A metal ion with 7 nuclei, in a field

An electron spin 1/2 has H = 30 Sᶻ + Σ A S·I (model values, MHz) with 1 × ⁵¹V (I = 7/2, A = 6) and 6 × ¹H (I = 1/2, A = −2). Bound the lowest energy E at M = Sᶻ + Σ Iᶻ = −3, 0 and 3.

Bounds are rounded outwards (lower ones down, upper ones up), and the pieces' minima and the coefficients in Hψ/ψ are rounded down. Gains and percentages come from the printed bounds.

A star of bonds has no sign problem, so by Perron–Frobenius each group's total spin K is maximal in the lowest state, K = (7/2, 3). Give each a piece A S·K + βSᶻ − μm, with m = Sᶻ + Kᶻ. These sum to H − μM if Σβ = 30 + μ, and then E ≥ μM + the sum of their minima. Their lower Breit–Rabi levels are −A/4 − μm − ½√(A²(K+½)² + 2Aβm + β²), or AK/2 ± β/2 − μm in the stretched states m = ±(K+½). With μ = 0, β = (30, 0) gives E ≥ −26.779 − 3.000 = −29.779 at every M.

Barta's bound is E ≥ min Hψ/ψ for any ψ > 0, with the off-diagonal elements made negative. View a group as 2K qubits with n up, and take ψ = Π zⁿ. To the diagonal energy, flip-flops add −Σ|A|z(2K − n)/2 with the electron up, and −Σ|A|n/(2z) with it down.

M = −3. The basis state Sᶻ = −1/2, Kᶻ = (1/2, −3) gives E ≤ −(30 + 6×1/2 + 2×3)/2 = −19.5. With μ = −2.6 the minima are:
  A = 6, β = 34.3, at m = 0: −1.5 − ½√(24² + 34.3²) ≥ −22.432
  A = −2, β = −6.9, at m = −7/2 (stretched): −3 + 3.45 − 9.1 ≥ −8.650
So E ≥ −22.432 − 8.650 + 7.8 = −23.282. With z = (1.5, 0.17), Hψ/ψ is at least:
  electron up, Σn = 3: −25.02 + 7.5n₁ − 0.83n₂, least at (0, 3): −27.51
  electron down, Σn = 4: −7.5 − 5n₁ − 4.883n₂, least at (4, 0): −27.5
So E ≥ −27.51 by Barta. Diagonalizing 9 states certifies [−23.2682, −23.2681], with ⟨Kᶻ⟩ ≈ (0.37, −2.96).

M = 0. The basis state Sᶻ = −1/2, Kᶻ = (7/2, −3) gives E ≤ −(30 + 6×7/2 + 2×3)/2 = −28.5. With μ = −1.9 the minima are:
  A = 6, β = 33.9, at m = 3: −1.5 + 5.7 − ½√(24² + 1220.4 + 33.9²) ≥ −22.937
  A = −2, β = −5.8, at m = −7/2 (stretched): −3 + 2.9 − 6.65 ≥ −6.750
So E ≥ −22.937 − 6.750 = −29.687. With z = (1.9, 1), Hψ/ψ is at least:
  electron up, Σn = 6: −38.4 + 8.7n₁, least at (0, 6): −38.4
  electron down, Σn = 7: −7.5 − 4.579n₁, least at (7, 0): −39.553
So E ≥ −39.553 by Barta. Diagonalizing 14 states certifies [−29.68447, −29.68446], with ⟨Kᶻ⟩ ≈ (3.46, −2.98).

M = 3. The basis state Sᶻ = −1/2, Kᶻ = (7/2, 0) gives E ≤ −(30 + 6×7/2)/2 = −25.5. With μ = 0.9 the minima are:
  A = 6, β = 16.9, at m = 3: −1.5 − 2.7 − ½√(24² + 608.4 + 16.9²) ≥ −23.371
  A = −2, β = 14, at m = 1/2: 0.5 − 0.45 − ½√(7² − 28 + 14²) ≥ −7.316
So E ≥ −23.371 − 7.316 + 2.7 = −27.987. With z = (3.52, 14.5), Hψ/ψ is at least:
  electron up, Σn = 9: −153.42 + 13.56n₁ + 13.5n₂, least at (3, 6): −31.74
  electron down, Σn = 10: −7.5 − 3.853n₁ + 0.931n₂, least at (7, 3): −31.678
So E ≥ −31.74 by Barta. Diagonalizing 9 states certifies [−27.0999, −27.0998], with ⟨Kᶻ⟩ ≈ (3.43, 0.03).

Each bound's distance from the upper end of E's enclosure, relative to that end's gain below the basis state. The last two bounds optimize a log ψ that is quadratic in the n's:
M | gain | pieces | Barta | quadratic, lower | quadratic, upper
−3 | 3.7681 | 0.37% | 113% | −23.2683 (<0.01%) | −23.2681 (<0.01%)
0 | 1.18446 | 0.21% | 833% | −29.68487 (0.035%) | −29.68441 (<0.01%)
3 | 1.5998 | 55% | 290% | −27.48 (24%) | −27.0977 (0.13%)